Heat-bath dynamics of a lattice gas with excluded distances

Each site of an infinite chain is empty (0) or holds a particle (1). There may be no pair of particles at distance 2. A configuration's weight has a factor 1/4 for each particle and 3 for each pair of particles at distance 1. At rate 1 each site is redrawn given all the others. Bound the generator's gap Δ in equilibrium.

All bounds are rounded outwards (lower ones down, upper ones up). The percentage width comes from the printed bounds, as does the percentage after “at least”, which is rounded down.

Minus the generator is H = Σhᵢ, with projectors hᵢ = 1 − (conditional average over site i). In each context, with a dot for that site, the odds of 0:1 are
4:1 in 00·00
4:3 in 00·10 01·00
Elsewhere its value is forced.
The moves connect all fillings of 3 or more sites, so only constants are invariant.

Path coupling gives Δ ≥ κ if a one-site difference between two copies always heals faster, by κ, than it spreads. It spreads to a neighbour at the difference of that neighbour's two flip rates. The worst contexts, one for each net rate:
context | healing rate | spreading rates at offsets −2,−1,1,2 | net
0000·0011 | 1 | 1/5, 8/35, 0, 0 | 4/7
1000·0001 | 1 | 0, 8/35, 8/35, 0 | 19/35
0000·0001 | 1 | 1/5, 8/35, 8/35, 0 | 12/35
0000·0000 | 1 | 1/5, 8/35, 8/35, 1/5 | 1/7
0001·0010 | 1 | 3/7, 8/35, 0, 3/7 | −3/35
So it fails.

On 2 free sites (in parentheses) between fixed ones, the nonzero blocks of H are
00(00,01,10,11)00: [[14,−7,−7,0], [−28,43,0,−15], [−28,0,43,−15], [0,−20,−20,40]]/35, eigenvalues 0, 27/35, 43/35, 2
00(00,10)01 (and 5 more with this spectrum): [[1,−1], [−4,4]]/5, eigenvalues 0, 1

On 3 free sites, the nonzero blocks of H are
00(000,001,010,011,100,110)00: [[21,−7,−7,0,−7,0], [−28,43,0,−15,0,0], [−28,0,58,−15,0,−15], [0,−20,−20,40,0,0], [−28,0,0,0,43,−15], [0,0,−20,0,−20,40]]/35, characteristic polynomial x(245x² − 581x + 284)(1225x³ − 5670x² + 8007x − 3434), eigenvalues 0, (83 − √1209)/70, 0.825, 1.44, (83 + √1209)/70, …
00(000,010,100,110)01 (and 1 more with this spectrum): [[14,−7,−7,0], [−28,43,0,−15], [−28,0,43,−15], [0,−20,−20,40]]/35, eigenvalues 0, 27/35, 43/35, 2
00(000,001,100)10 (and 1 more with this spectrum): [[22,−15,−7], [−20,20,0], [−28,0,28]]/35, characteristic polynomial x(35x² − 70x + 32), eigenvalues 0, (35 − √105)/35, (35 + √105)/35
00(000,100)11 (and 6 more with this spectrum): [[1,−1], [−4,4]]/5, eigenvalues 0, 1
01(000,001,100)10: [[6,−3,−3], [−4,4,0], [−4,0,4]]/7, eigenvalues 0, 4/7, 10/7

A short certificate, checked exactly, is M = 0.5{h₁,h₂} + 0.5{h₂,h₃} + {h₁,h₃} + ΣᵢΣ_P aᵢ(P) Pᵢ ≥ 0, where h = ΣP, with one projector P for each context:
context | a₁, a₂, a₃ | 1 − Σa
00·00 | 0.2, 0.3, 0.2 | 0.3
00·10 | 0.45, −0.18, 0.43 | 0.3
01·00 | 0.43, −0.18, 0.45 | 0.3
The anticommutators have total weight 1 at each distance up to 2, as in H², and farther terms commute and have products ≥ 0. So the translates of M add up to at most H² − 0.3H, and Δ ≥ 0.3.

The transfer matrix on 00, 01, 10, 11 is [[4,1,0,0], [0,0,4,3], [4,0,0,0], [0,0,4,0]]/4. From 16x⁴ − 16x³ − 4x − 3 = 0 its top eigenvalue is 1.254, with left vector (1, 0.1994, 0.2540, 0.1192) and right (1, 1.016, 0.7974, 0.6359). Unrounded, these give P(000) = 0.538, P(001) = 0.137, P(010) = 0.0856, P(011) = 0.0512, P(100) = 0.137, P(110) = 0.0512.

Upper bounds. A test function Σₓe^(ikx)uₓ gives Δ ≤ f/S, its Dirichlet form over its variance, per site. Below, [w] is 1 where the string w occurs and 0 elsewhere. For u = [0] at k = π/2, f sums probability × rate × |change|² over one direction of each move that contributes: (1→0)1 0.0512 × 4/7 × 1; 0(1→0)0 0.0856 × 4/5 × 1; 1(1→0) 0.0512 × 4/7 × 1. S is the Fourier sum of the covariances at all distances, and both come from unrounded values. The best few distinct bounds from each length of string, with k the best multiple of π/2 or π/3 for each u:
u | mean | covariance at distance 0, 1, … | k | S | f | Δ ≤
[0] | 0.812 | 0.153, 0.0159, −0.0353 | π/2 | 0.242 | 0.127 | 0.525
[00] | 0.675 | 0.219, 0.0825, −0.0266 | π/3 | 0.3833 | 0.2639 | 0.689
[01] | 0.137 | 0.118, −0.0187, −0.0187 | π/2 | 0.16933 | 0.12698 | 0.750
[000] | 0.538 | 0.249, 0.139, 0.0525 | π/3 | 0.399 | 0.332 | 0.833
[001] | 0.137 | 0.118, −0.0187, −0.0187 | π/2 | 0.16933 | 0.12698 | 0.750
[0001] | 0.109 | 0.0972, −0.0119, −0.0119, −0.0119 | π/3 | 0.125 | 0.126 | 1.01
Optimizing u on 3, 4, 5, 7, 9 sites (2, 3, 6, 15, 40 parameters, 0.06 s) gives Δ ≤ 0.5018, 0.5005, 0.49408, 0.49389, 0.49389 at k = 11π/24.

Lower bounds. Let εₘ be the least nonzero level of m consecutive terms with the worst fixed boundary. Terms more than 2 apart commute, so their products are ≥ 0, and ‖h‖ ≤ 1. Squaring the block and adding its translates, as Knabe did, then gives Δ ≥ (mεₘ − 2²)/(m − 2). Gosset and Mozgunov's weights j(m + 1 − j) on the terms give (275/252)(ε₉ − 123/275) at m = 9. More flexibly, a semidefinite program makes Σᵢⱼhᵢhⱼ/(m − |i − j|) − γΣhᵢ/m + Y⊗1 − 1⊗Y ≥ 0 on the block, where Y acts on the excited states of m − 1 terms, within each class of strings that they connect. Over all translates Y cancels and only distant products are missing, so H² ≥ γH and Δ ≥ γ.
m | largest matrix | εₘ ≥ | that boundary | Knabe | Gosset–Mozgunov | unknowns in Y | γ | seconds
3 | 6 | 4/7 | 01…10 | none | none | 12 | 0.343 | 0.05
4 | 9 | 0.6098 | 00…00 | none | none | 43 | 0.385 | 0.07
5 | 15 | 0.5954 | 00…10 | none | none | 130 | 0.476 | 0.09
6 | 25 | 0.5626 | 00…00 | none | none | 371 | 0.4863 | 0.1
7 | 40 | 0.5626 | 00…01 | none | none | 1020 | 0.4923 | 0.6
8 | 64 | 0.5432 | 00…00 | 0.0576 | 0.0113 | 2754 | 0.49349 | 5
9 | 104 | 0.5391 | 00…00 | 0.1217 | 0.100 | 7344 | 0.49359 | 43

What mattered at m = 7. Each version of that inequality is limited by a worst block state (uncertified), whose products at distance 0, 1, … add up to about the best γ, in units of its energy. With Y = 0 it has 16, ≈0, 33, 2, 33, ≈0, 16% of its energy on successive terms, whereas Y forces equal shares.
version | % of its energy in the leading contexts | products by distance | γ
Y = 0 | 00·00: 38, 00·10: 31, 01·00: 31 | 1.000, −0.028, −0.591, 0.011, 0.016, ≈0, ≈0 | 0.407
no products beyond distance 2 | 00·00: 48.8, 00·10: 25.6, 01·00: 25.6 | 1.000, −0.069, −0.512 | 0.418
full | 00·00: 49, 00·10: 26, 01·00: 26 (100% in all before rounding) | 1.000, −0.068, −0.460, 0.005, 0.015, 0.0002, 0.0001 | 0.4923

So 0.49359 ≤ Δ ≤ 0.49389, a width of 0.061% of the upper bound. The level ε₉ exceeds Δ by at least 9.1%.